Three-index conditions on a few orbitals: quartet RuCH₂⁺, (7e, 10o)

The model geometry, chosen for the quartet, is planar C2v, with these bond lengths in Å: Ru–C 1.83; each C–H 1.12. Angle: H1–C–H2 116°. H is the Coulomb Hamiltonian of 7 electrons in the 10 natural orbitals of a ⁴A₂ CASSCF/def2-SVP (core potential on Ru) solution, with 8 inner orbitals (5 a₁, 1 b₁, 2 b₂) kept full. This finite model is defined by its integrals in double precision, and its lower bounds say nothing about the continuum.

Orbitals (C2v labels; main atomic weights; outer means beyond the valence shells):
1 (b₂): Ru 4d
2 (b₁): π(Ru–C); Ru 4d 72%, C 2p 28%
3 (a₁), 4 (a₂): Ru 4d
5 (a₁): on Ru; Ru 4d 65%, Ru 5s 22%
6 (b₁): π*(Ru–C); C 2p 67%, Ru 4d 27%
7 (a₁), 8 (b₂), 9 (a₂), 10 (b₂): outer Ru f

The determinant Φ with occupations |2211100000⟩ and unpaired spins up lies at −132.7567 hartree. E is H's lowest quartet eigenvalue, in millihartree (mEh) from there, and −E will be called the correlation energy. On which orbitals must T1 and T2′ be imposed to mend the DQG lower bound?

Energy bounds are rounded outwards (lower ones down, upper ones up). The gaps and percentages that follow come from the printed numbers.

⟨H⟩ is linear in the one- and two-electron density matrices (the moments), so its minimum under conditions that every state obeys is a lower bound, here certified in interval arithmetic. The minimizing moments are called the optimum. With annihilators a, occupations n = a†a and their total N, ⟨B†B⟩ ≥ 0 for any linear combination B of monomials aa (D), a†a† (Q) or a†a (G). For aaa (T1) or a†aa (T2), the three-electron terms cancel in ⟨B†B + BB†⟩ ≥ 0. T2′ is ⟨B†B + CC†⟩ ≥ 0, where C is of type a†aa and B adds single annihilators to it. The moments are averaged over the quartet (Ψ's below, too), and obey the sum rules ⟨S²⟩ = 15/4 and ⟨X(N − 7)⟩ = 0 for X = 1 or a†a.

Full CI (2,320 ⁴A₂ functions) gives a state Ψ with the leading weights |2211100000⟩ 0.899, |2011120000⟩ 0.056, |2111110000⟩ 0.033, |1122100000⟩ 0.0019, |2121010000⟩ 0.0018, |1211001100⟩ 0.00083 and occupations 1.989, 1.847, 1.003, 1.001, 0.997, 0.150, 0.004, 0.004, 0.003, 0.002. Ψ proves E ≤ −69.782 and is numerically exact, so a lower bound's gap to that is its own slack. DQG gives E ≥ −90.0 in 0.3 s, a gap of 20.218 mEh, or 29% of the correlation energy.

Restricted to k orbitals, T1 and T2′ are matrices with one row for each operator, or k(2k² − k + 1) spin-adapted rows. The DQG optimum, with (uncertified) occupations 1.984, 1.818, 1.009, 1.051, 0.950, 0.170, 0.005, 0.005, 0.005, 0.003, violates them by over 10⁻⁵ on 13 of the 45 pairs, 89 of the 120 triples and 203 of the 210 quadruples of orbitals. An eigenvalue is the least value of a condition's mean square over B with coefficients of norm 1. Each line below adds the conditions on one of the most violated sets to DQG, or on all sets of a size at once, as separate matrices.
orbitals | rows | lowest eigenvalue | E ≥ | DQG gap closed
{2,3} | 14 | −0.030 | −89.48 | 2.6%
{2,5} | 14 | −0.029 | −89.62 | 1.9%
{2,3,5} | 48 | −0.048 | −89.16 | 4.2%
{3,5,6} | 48 | −0.044 | −89.48 | 2.6%
{2,3,6} | 48 | −0.044 | −88.56 | 7.1%
{2,3,5,6} | 116 | −0.053 | −86.43 | 18%
{2,3,4,5} | 116 | −0.049 | −89.14 | 4.3%
{2,3,5,9} | 116 | −0.048 | −89.07 | 4.6%
{1,2,3,5} | 116 | −0.048 | −89.16 | 4.2%
all pairs | 630 | – | −89.27 | 3.6%
all triples | 5760 | – | −85.97 | 20%

Now grow the best of those quadruples, 2 [π(Ru–C)], 3 [Ru 4d], 5 [on Ru] and 6 [π*(Ru–C)], by adding each time the orbital that exposes the lowest eigenvalue. The DQG optimum violates T1 on the set. For B = a₆↑a₅↓a₂↑ (braces are anticommutators), {B†, B} = n₂↑n₅↓n₆↑ + (1−n₂↑)(1−n₅↓)(1−n₆↑) = 1 − n₂↑ − n₅↓ − n₆↑ + n₂↑n₅↓ + n₂↑n₆↑ + n₅↓n₆↑ has the mean 0.014 in Ψ, but −0.012 in that optimum.
The DQG optimum violates T2′ on the set. For B = a†₂↓a₃↓a₂↑, {B†, B} = n₂↑(1−n₂↓)n₃↓ + (1−n₂↑)n₂↓(1−n₃↓) = n₂↓ − n₂↑n₂↓ + n₂↑n₃↓ − n₂↓n₃↓ has the mean 0.023 in Ψ, but −0.012 in that optimum. With 116 rows on {2,3,5,6} (0.4 s), E ≥ −86.43: 18% of the DQG gap is closed.

Adding orbital 1, 4, 7, 8, 9 or 10 would expose an eigenvalue of −0.0030, −0.035, −0.0017, −0.00007, −0.0012 or −0.00068, so 4 [Ru 4d] is next. The previous optimum violates T1 on the enlarged set. Take B₁ = a₄↑a₂↓a₂↑ and B₂ = a₆↑a₄↓a₂↑.
rounded mean of | Ψ | optimum
{B₁†, B₁} = n₂↑n₂↓n₄↑ + (1−n₂↑)(1−n₂↓)(1−n₄↑) = 1 − n₂↑ − n₂↓ − n₄↑ + n₂↑n₂↓ + n₂↑n₄↑ + n₂↓n₄↑ | 0.480 | 0.484
{B₂†, B₂} = n₂↑n₄↓n₆↑ + (1−n₂↑)(1−n₄↓)(1−n₆↑) | 0.017 | 0.003
{B₁†, B₂} = [n₂↑ + (1−n₂↑)]a†₂↓a†₄↑a₆↑a₄↓ = a†₂↓a†₄↑a₆↑a₄↓ | 0.072 | 0.066
In the last column the cross term's size exceeds the Cauchy–Schwarz limit √(0.484×0.003) = 0.038. For B = B₁ − 5B₂, ⟨B†B + BB†⟩ = 0.484 + 25×0.003 − 10×0.066 = −0.101, against 0.185 in Ψ.
The previous optimum violates T2′ on the enlarged set. Take B₁ = a†₄↓a₆↓a₆↑ and B₂ = a†₄↑a₆↑a₂↑.
rounded mean of | Ψ | optimum
{B₁†, B₁} = (1−n₄↓)n₆↑n₆↓ + n₄↓(1−n₆↑)(1−n₆↓) = n₄↓ − n₄↓n₆↑ − n₄↓n₆↓ + n₆↑n₆↓ | 0.483 | 0.485
{B₂†, B₂} = n₂↑(1−n₄↑)n₆↑ + (1−n₂↑)n₄↑(1−n₆↑) | 0.018 | 0.000
{B₁†, B₂} = −[n₆↑ + (1−n₆↑)]a†₄↑a†₆↓a₄↓a₂↑ = −a†₄↑a†₆↓a₄↓a₂↑ | −0.072 | −0.066
In the last column B₂ has a mean square of about zero, which by Cauchy–Schwarz leaves no room for such a cross term. For B = B₁ + 5B₂, ⟨B†B + BB†⟩ = 0.485 + 25×0.000 − 10×0.066 = −0.175, against 0.213 in Ψ. With 230 rows on {2,3,4,5,6} (0.4 s), E ≥ −84.59: 27% of the DQG gap is closed.

Adding orbital 1, 7, 8, 9 or 10 would expose an eigenvalue of −0.016, −0.0020, −0.00048, −0.0027 or −0.0012, so 1 [Ru 4d] is next. The previous optimum violates T1 on the enlarged set. Take B₁ = a₃↓a₂↑a₁↑, B₂ = a₃↑a₂↓a₁↑ and B₃ = a₄↑a₃↓a₃↑.
rounded mean of | Ψ | optimum
{B₁†, B₁} = n₁↑n₂↑n₃↓ + (1−n₁↑)(1−n₂↑)(1−n₃↓) = 1 − n₁↑ − n₂↑ − n₃↓ + n₁↑n₂↑ + n₁↑n₃↓ + n₂↑n₃↓ | 0.4620 | 0.4638
{B₂†, B₂} = n₁↑n₂↓n₃↑ + (1−n₁↑)(1−n₂↓)(1−n₃↑) | 0.4617 | 0.4575
{B₃†, B₃} = n₃↑n₃↓n₄↑ + (1−n₃↑)(1−n₃↓)(1−n₄↑) | 0.0037 | 0.0031
{B₁†, B₂} = [n₁↑ + (1−n₁↑)]a†₂↑a†₃↓a₃↑a₂↓ = a†₂↑a†₃↓a₃↑a₂↓ | −0.0030 | −0.0001
{B₁†, B₃} = −[n₃↓ + (1−n₃↓)]a†₁↑a†₂↑a₄↑a₃↑ = −a†₁↑a†₂↑a₄↑a₃↑ | −0.0136 | −0.0384
{B₂†, B₃} = [n₃↑ + (1−n₃↑)]a†₁↑a†₂↓a₄↑a₃↓ = a†₁↑a†₂↓a₄↑a₃↓ | 0.0068 | 0.0196
For B = B₁ − B₂ + 15B₃, the last column gives ⟨B†B + BB†⟩ = 0.4638 + 0.4575 + 225×0.0031 + 2×0.0001 − 30×0.0384 − 30×0.0196 = −0.1210, against 1.1502 in Ψ.
The previous optimum violates T2′ on the enlarged set. Take B₁ = a†₄↓a₃↑a₂↓ and B₂ = a†₁↓a₃↓a₃↑.
rounded mean of | Ψ | optimum
{B₁†, B₁} = n₂↓n₃↑(1−n₄↓) + (1−n₂↓)(1−n₃↑)n₄↓ = n₄↓ + n₂↓n₃↑ − n₂↓n₄↓ − n₃↑n₄↓ | 0.3363 | 0.3318
{B₂†, B₂} = (1−n₁↓)n₃↑n₃↓ + n₁↓(1−n₃↑)(1−n₃↓) | 0.0024 | 0.0017
{B₁†, B₂} = −[n₃↑ + (1−n₃↑)]a†₁↓a†₂↓a₄↓a₃↓ = −a†₁↓a†₂↓a₄↓a₃↓ | −0.0136 | −0.0384
In the last column the cross term's size exceeds the Cauchy–Schwarz limit √(0.3318×0.0017) = 0.0237. For B = B₁ + 6B₂, ⟨B†B + BB†⟩ = 0.3318 + 36×0.0017 − 12×0.0384 = −0.0678, against 0.2595 in Ψ. With 402 rows on {1,2,3,4,5,6} (0.5 s), E ≥ −82.89: 35% of the DQG gap is closed.

Adding orbital 7, 8, 9 or 10 would expose an eigenvalue of −0.0022, −0.0020, −0.0020 or −0.0014, so 7 [outer Ru f] is next. With 644 rows on {1,2,3,4,5,6,7} (1.0 s), E ≥ −82.53: 37% of the DQG gap is closed.

Adding orbital 8, 9 or 10 would expose an eigenvalue of −0.0025, −0.0027 or −0.0018, so 9 [outer Ru f] is next. With 968 rows on {1,2,3,4,5,6,7,9} (1.7 s), E ≥ −81.00: 45% of the DQG gap is closed.

Adding orbital 8 or 10 would expose an eigenvalue of −0.0035 or −0.0032, so 8 [outer Ru f] is next. With 1,386 rows on {1,2,3,4,5,6,7,8,9} (4.4 s), E ≥ −77.67: 61% of the DQG gap is closed.

Orbital 10 [outer Ru f] comes last. With 1,910 rows on {1,2,3,4,5,6,7,8,9,10} (7.9 s), E ≥ −70.372: 97% of the DQG gap is closed, and 0.590 mEh (0.85% of the correlation energy) is left.

So 9 of the 10 orbitals, with 73% of the rows, bring 63% of what all 10 gain.